Proving the ground-state spin of an octahedron as a site energy varies

The six sites have one orbital each, and the 12 bonds are 1–2–3–4–5, 1–4, 1–5, 1–6, 2–5, 2–6, 3–5, 3–6 and 4–6. The Hamiltonian is H = −t Σ hᵢⱼ + U Σ nᵢ↑nᵢ↓, where hᵢⱼ = Σσ (c†ᵢσ cⱼσ + h.c.) hops along a bond. Here t = 1 and U = 4, so energies are in units of t.

Let H(λ) be this Hamiltonian with the energy of sites 1, 2 and 3 lowered by λ. E(S) is the finite model's lowest energy with eight electrons and total spin S. Which spin is lowest at each point of 3 ≤ λ ≤ 6?

Lower bounds are rounded down, intervals where the spin is proved are rounded inwards, and those that contain a crossing outwards. Percentages come from the printed intervals.

Values on a grid prove nothing in between, but each E is a minimum of functions linear in λ, and so is concave. It therefore lies above the chord through any two lower bounds, between their points, and below the straight line ⟨H(λ)⟩ of any one trial state, whose slope is that state's occupation of the shifted sites, with a minus sign. The lower bounds below come from verified Cholesky factorizations (the numbers of multiplets are 105 for S = 0 and 105 for S = 1; 0.2 s in all), and the lines from the lowest state at each point, rounded upwards.

λ | E(0) ≥ | line above E(0) | E(1) ≥ | line above E(1) | other spins ≥
3 | −11.5307 | 2.6635 − 4.7313λ | −11.1350 | 3.893 − 5.0092λ | −9.9054
4 | −16.3798 | 3.494 − 4.9684λ | −16.2847 | 4.8726 − 5.2893λ | −14.6859
4.3 | −17.8815 | 3.8049 − 5.0433λ | −17.8832 | 5.1891 − 5.3656λ | −16.1300
4.4 | −18.3871 | 3.917 − 5.069λ | −18.4209 | 5.2923 − 5.3893λ | −16.6123
5 | −21.5051 | 5.8051 − 5.462λ | −21.6931 | 5.8699 − 5.5125λ | −19.5143
6 | −27.0282 | 6.4485 − 5.5794λ | −27.2830 | 6.6544 − 5.6562λ | −24.3788

The lines above E(1) from λ = 5 and 6 meet at λ ≈ 5.45929, at a height of −24.2244. The nearest rival chord, under E(0), is at −24.0418 there and clears both ends too, so S = 1 on that whole interval. Between λ = 4 and 4.3, the chord under E(1) minus the line 3.494 − 4.9684λ above E(0) goes from 0.0949 to −0.01308, which gives S = 0 from 4 up to 4.263. Between λ = 4.3 and 4, the chord under E(0) minus the line 5.1891 − 5.3656λ above E(1) goes from 0.00148 to −0.1065, which gives S = 1 from 4.3 down to 4.296. The points were chosen one at a time, each near the middle of a long stretch that was still open. Using every interval's chords and the lines from its two ends, they decide this much:

point added | proved | share of the range left open
3 and 6 | S = 0 on (3, 3.6); S = 1 on (5.49, 6) | 63%
5 | S = 0 on (3, 3.72); S = 1 on (4.65, 6) | 31%
4 | S = 0 on (3, 4.21); S = 1 on (4.52, 6) | 10%
4.4 | S = 0 on (3, 4.27); S = 1 on (4.31, 6) | 1.3%
4.3 | S = 0 on (3, 4.293); S = 1 on (4.296, 6) | 0.10%

The singlet and the triplet cross somewhere in 4.293 ≤ λ ≤ 4.296. At λ = 4.3 their lines' slopes are −5.0433 and −5.3656, so raising λ favours the triplet.